Relaxation rate of a birth–death process with stimulated and spontaneous emission

A count n = 0, 1, 2, … rises by one at rate b(n) = 2(n + 1) (stimulated and spontaneous emission) and falls by one at rate d(n) = 3n + 0.2n(n − 1) + 0.02n(n − 1)(n − 2) (decay + pairwise competition + three-body loss). Bound the generator's gap Δ, with no cut-off on n.

Bounds are rounded outwards (lower ones down, upper ones up). Percentages come from the printed bounds.

For any observable f, the differences f(n+1) − f(n) decay under a tridiagonal matrix whose row n is −d(n), a(n) = b(n) + d(n+1), −b(n+1). Constants drop out, so its lowest level is Δ. A positive trial vector with successive ratios v(n) gives Chen's Barta-type bound Δ ≥ inf κ(n), κ = a(n) − d(n)/v(n−1) − b(n+1)v(n).
With v = 1, κ = 0.06n² + 0.34n + 1, and runs 1, 1.4, 1.92, 2.56, 3.32, 4.2, …. Its least value is at n = 0, so Δ ≥ 1.

From π(n+1)/π(n) = b(n)/d(n+1), the equilibrium π runs 0.389, 0.260, 0.162, 0.094, 0.051, 0.025, 0.011, 0.0048, …, with median 1. Hardy's inequality gives Δ ≥ 1/(4B), where B is the largest product of a tail's probability and the resistance Σ1/(πb) between it and the median. From the unrounded π, the largest on each side are 1/b(0) = 1/2 for n = 0 and 0.189 × 1.99 for n ≥ 3. So Δ ≥ 1/(4 × 0.5) ≥ 0.500.

To force κ ≥ x, take p(n) = b(n+1)v(n) from the pivots p(n) = a(n) − x − b(n)d(n)/p(n−1):
n | b | d | a | p at x = 1.86, rounded down | at 1.87, up
0 | 2 | 0 | 5 | 3.14 | 3.13
1 | 4 | 3 | 10.4 | 4.718 | 4.697
2 | 6 | 6.4 | 16.32 | 6.32 | 6.275
3 | 8 | 10.32 | 22.88 | 7.956 | 7.854
4 | 10 | 14.88 | 30.2 | 9.637 | 9.385
5 | 12 | 20.2 | 38.4 | 11.38 | 10.71
6 | 14 | 26.4 | 47.6 | 13.26 | 11.23
7 | 16 | 33.6 | 57.92 | 15.51 | 8.179
8 | 18 | 41.92 | 69.48 | 18.97 | −24.64
9 | 20 | 51.48 | 82.4 | 26.26 | –
10 | 22 | 62.4 | 96.8 | – | –
As p(9) ≥ b(10), continue with v = 1. Then κ(10 + j) − 1.86 ≥ 0.06j² + 1.54j + 8.54 ≥ 0, so Δ ≥ 1.86. The pivot −24.64 shows that a finite block has a level at or below 1.87, so Δ ≤ 1.87.

The same two tests, with x optimized:
pivots kept | tail v | Δ ≥ | Δ ≤ | width over the best upper bound | seconds
2 | 1 | 1.22 | 3.31 | 112% | 0.04
4 | 1 | 1.62 | 2.25 | 34% | 0.04
6 | 1 | 1.814 | 1.948 | 7.2% | 0.03
8 | 1 | 1.8559 | 1.876 | 1.1% | 0.04
10 | 1 | 1.86113 | 1.8631 | 0.11% | 0.04
12 | 1 | 1.86156 | 1.86171 | 0.0081% | 0.04
14 | 1 | 1.86159 | 1.86161 | 0.0011% | 0.03

So 1.86159 ≤ Δ ≤ 1.86161, a width of 0.0011% of the upper bound. Hardy reaches 27% of that bound, and v = 1 reaches 54%. The test function n has ⟨b⟩/Var n ≈ 4.640/2.295, about 1.09 times that bound (uncertified).